Local energies of the spin-(1, ½) XXZ chain

Each cell n ∈ ℤ has spins aₙ and bₙ of lengths 1 and ½ (ħ = 1), and

H = Σₙ [aˣₙbˣₙ + aʸₙbʸₙ + bˣₙaˣₙ₊₁ + bʸₙaʸₙ₊₁ − 0.5 (aᶻₙbᶻₙ + bᶻₙaᶻₙ₊₁)].

Bound the ground-state energy per cell, e, by Barta's inequality with Jastrow functions.

Bounds are rounded outwards (lower ones down, upper ones and ⟨H⟩ up), but a fraction's decimal after ≈ is rounded to the nearest. Gaps come from the printed bounds.

Turning every aₙ by π about z leaves no positive off-diagonal element. The ground state is then nonnegative, so for any ψ > 0, e is an average of the local energy Hψ/ψ per cell over configurations, and at least its minimum. For spins of length s and z component m, put ψ = φ Π √binomial(2s, s + m). A step from m to m ± 1 then contributes s ∓ m in place of a square root. A pattern lists the sites in the order a₁, b₁, a₂, … and repeats. In patterns, +, 0 and − are m = 1, 0 and −1.

For φ = 1 the local energy is −0.5 on +↑, −1.5 on +↓, −1 on 0↑, −0.75 on +↑0↑ and −1.25 on +↓0↓, and a search of all patterns finds nothing lower than −1.5.

For φ = Πₙ u^((aᶻₙ)²), lowering aᶻₙ and raising bᶻₙ multiplies φ by u^(−2aᶻₙ + 1); lowering bᶻₙ and raising aᶻₙ₊₁, by u^(2aᶻₙ₊₁ + 1) (with the values before the move).

pattern | local energy | at u = 6/5
+↑ | −0.5 | −0.5000
+↓ | 0.5 − 2u⁻¹ | −1.1667
0↑ | −u | −1.2000
+↑+↓ | −u⁻¹ | −0.8333
+↓0↓ | 0.25 − u⁻¹ − 0.5u | −1.1833

Each piece of the local energy depends on at most two consecutive spins, so a configuration is a path through overlapping words, and the lowest is a cycle. The table shows a few, including the lowest from a search of them all, the pattern 0↑, so e ≥ −1.2.

For φ = Πₙ u^(2 (aᶻₙbᶻₙ + bᶻₙaᶻₙ₊₁)), lowering aᶻₙ and raising bᶻₙ multiplies φ by u^(−2bᶻₙ₋₁ + 2aᶻₙ + 2aᶻₙ₊₁ − 1); lowering bᶻₙ and raising aᶻₙ₊₁, by u^(−2aᶻₙ − 2aᶻₙ₊₁ + 2bᶻₙ₊₁ − 1).

pattern | local energy | at u = 16/17
+↑ | −0.5 | −0.5000
+↓ | 0.5 − 2u⁴ | −1.0693
0↑ | −1 | −1.0000
+↑+↓ | −u² | −0.8858
+↑−↓ | −u⁻² | −1.1289
+↓0↓ | 0.25 − 1.5u² | −1.0787
+↓0↑−↑0↓ | −0.25 − u² | −1.1358

With words of four spins, the search finds no cycle below the pattern +↓0↑−↑0↓, so e ≥ −1313/1156 ≈ −1.1358.

A matrix-product state of bond dimension 32 gives e ≤ −1.057. Each row below optimizes one factor for every product of z components of its type and of even degree. Distances count places in the order above. The factors printed above were simplified, so a row of the same type can do better. A gap is the distance to −1.057 as a fraction of |e| ≈ 1.057.

products | factors | e ≥ | gap | some lowest patterns | ⟨H⟩ in ψ | time
one site | 1 | −1.187 | 12% | 0↓, −↑ | −0.985 | 0.01 s
pairs, distance ≤ 1 | 3 | −1.133 | 7.2% | +↑−↓, +↓−↑, 0↑0↓ | −1.022 | 0.01 s
pairs, distance ≤ 2 | 5 | −1.107 | 4.7% | +↑−↓, +↓0↓, +↓−↑ | −1.024 | 0.02 s
pairs, distance ≤ 3 | 7 | −1.087 | 2.8% | 0↑0↓, +↑−↓+↓+↓−↑ | −1.039 | 0.05 s
pairs, distance ≤ 4 | 9 | −1.079 | 2.1% | 0↑0↓, 0↑0↑0↓0↓ | −1.044 | 0.3 s
degree ≤ 4, distance ≤ 2 | 9 | −1.107 | 4.7% | +↑−↓, +↓−↑, 0↑0↓ | −1.020 | 0.08 s
degree ≤ 4, distance ≤ 3 | 19 | −1.086 | 2.7% | 0↑0↓, +↓0↑−↑0↓, +↑0↓0↓+↑−↑−↓ | −1.031 | 0.7 s

So local energies and that state give −1.079 ≤ e ≤ −1.057. The lower bound comes from the optimized factors of the row “pairs, distance ≤ 4”, by a separate certificate that is not printed. For comparison, locally translation-invariant density matrices on seven spins give e ≥ −1.071 (2 s), a gap of 0.014, which is 1.6 times narrower than the 0.022 of local energies. Altogether, with those density matrices, −1.071 ≤ e ≤ −1.057.